A four-state model of the C4–C5 spin correlation in heptafulvene, bounded by hand

Heptafulvene, C₈H₈, is the planar ring C(CH₂)–CH–CH–CH–CH–CH–CH, numbered 1 to 7 in that order, with C8 on C1. The ring atoms lie on a circle in the yz plane, with z pointing from its centre to C1 and numbers increasing from +z towards +y, and outside bonds are radial (120° angles within substituents). Its bonds, and their symmetric copies, are C1–C2 = 1.47, C2–C3 = 1.36, C3–C4 = 1.45, C4–C5 = 1.36, C1–C8 = 1.37 and C–H = 1.09 Å. Take the Coulomb Hamiltonian Ĥ of 8 π electrons (48 more are frozen) in 8 orbitals: π₁² π₂² π₃² π₄² of Hartree–Fock (RHF) in cc-pVDZ, and the 4 virtual π combinations closest to the STO-3G space. A is the C4–C5 spin correlation, the scalar product of the π spins on the two atoms. Atomic orbitals are the valence STO-3G functions, projected on the active orbitals and Löwdin-orthogonalized.

Keep only the RHF determinant Φ and the normalized parts π₄² → π₆² of ĤΦ, π₃ → π₅ of AΦ and π₃ π₄ → π₅ π₆ of ĤΦ. In that order, rounding defines a finite model. With rows separated by semicolons, the energy above Φ's, in 0.01 Eh, is
H = [0, 6, 0, 5; 6, 56, 0, 1; 0, 0, 38, 1; 5, 1, 1, 68],
and A = −0.2939 + 0.01B, with
B = [0, 0, 7, 0; 0, 12, 0, 1; 7, 0, 11, −4; 0, 1, −4, 16].
Enclose ⟨B⟩ in the lowest eigenvector ψ of H, whose eigenvalue is E₀. Bounds are rounded outwards.

The bounds on s² and 2sΔ, and the second proof's energy U, are rounded up before they are used. Widths and the percentage come from the printed numbers.

Without its first row and column, H has Gershgorin discs that start at 56 − 1 = 55, 38 − 1 = 37 and 68 − 1 − 1 = 66. By interlacing, its second eigenvalue is at least β = 37. The discs of B give −7 ≤ B ≤ 22. A trial vector with mean energy U and variance σ² is within an angle of ψ whose sine s obeys s² ≤ σ²/(σ² + (β − U)²). If B has mean b and variance Δ² in it, splitting ψ along and across it gives b − 2sΔ − s²(b + 7) ≤ ⟨B⟩ ≤ b + 2sΔ + s²(22 − b).

Φ itself has U = b = 0, σ² = 6² + 5² = 61 and Δ² = 7² = 49. So s² ≤ 61/(61 + 37²) ≈ 0.0427, 2sΔ ≤ 2.90, and ⟨B⟩ lies in [−3.2, 3.9].

First-order perturbation theory gives (1, −6/56, 0/38, −5/68), and 20 times that rounds to v = (20, −2, 0, −1). Then v·v = 405, Hv = (−17, 7, −1, 30) and Bv = (0, −25, 144, −18), so U = −384/405 ≈ −0.94815, σ² = 1239/405 − U² ≈ 2.1603, b = 68/405 ≈ 0.168 and Δ² = 21685/405 − b² ≈ 53.52. So s² ≤ 2.1603/(2.1603 + 37.948²) ≈ 0.00150, 2sΔ ≤ 0.567, and ⟨B⟩ lies in [−0.5, 0.8].

Correcting each entry but the first by its residual over H_ii − U gives (20, −2 − 5.1/56.9, 1/38.9, −1 − 29.1/68.9), and 5 times that rounds to v = (100, −10, 0, −7). Then v·v = 10149, Hv = (−95, 33, −7, 14) and Bv = (0, −127, 728, −122), so U = −9928/10149 ≈ −0.9782245, σ² = 10359/10149 − U² ≈ 0.063769, b = 2124/10149 ≈ 0.209 and Δ² = 560997/10149 − b² ≈ 55.23. So s² ≤ 0.063769/(0.063769 + 37.978²) ≈ 4.43×10⁻⁵, 2sΔ ≤ 0.0990, and ⟨B⟩ lies in [0.10, 0.31].

A second proof needs no gap. If H + λB − L is positive, its mean in ψ gives λ⟨B⟩ ≥ L − E₀ ≥ L − U, with U = −0.9782 from the last v. Each L is just under the lowest eigenvalue of H + λB, found numerically, at the best of 12 round λ of each sign. For λ = 0.02 and L = −0.975 that matrix is [0.975, 6, 0.14, 5; 6, 57.215, 0, 1.02; 0.14, 0, 39.195, 0.92; 5, 1.02, 0.92, 69.295]. Eliminating from the last row up, exactly but shown rounded, leaves [0.61422, 5.9264, 0.07362; 5.9264, 57.19999, −0.01354; 0.07362, −0.01354, 39.18279], then [0.61409, 5.92643; 5.92643, 57.19998], and finally 0.61409 − 5.92643²/57.19998 ≈ 5×10⁻⁵. All pivots are positive, so ⟨B⟩ ≥ (−0.975 + 0.9782)/0.02 = 0.16.

For λ = −0.02 and L = −0.985 that matrix is [0.985, 6, −0.14, 5; 6, 56.745, 0, 0.98; −0.14, 0, 38.765, 1.08; 5, 0.98, 1.08, 68.665]. Eliminating from the last row up, exactly but shown rounded, leaves [0.62091, 5.92864, −0.21864; 5.92864, 56.73101, −0.01541; −0.21864, −0.01541, 38.74801], then [0.61968, 5.92855; 5.92855, 56.73101], and finally 0.61968 − 5.92855²/56.73101 ≈ 0.0001. All pivots are positive, so ⟨B⟩ ≤ (−0.985 + 0.9782)/(−0.02) = 0.34.

The second proof's interval is 1.2 times narrower than the first proof's best. Together they put ⟨B⟩ in [0.16, 0.31], and this model's ⟨A⟩ in [−0.2923, −0.2908]. Diagonalization (uncertified) gives E₀ = −0.9793, a second eigenvalue of 38.0 against β = 37, and ⟨B⟩ = 0.248, of whose size the width is 60%. With all ¹A₁ states of these orbitals, ⟨A⟩ would be −0.417; the bounds cover neither the truncation nor the rounding.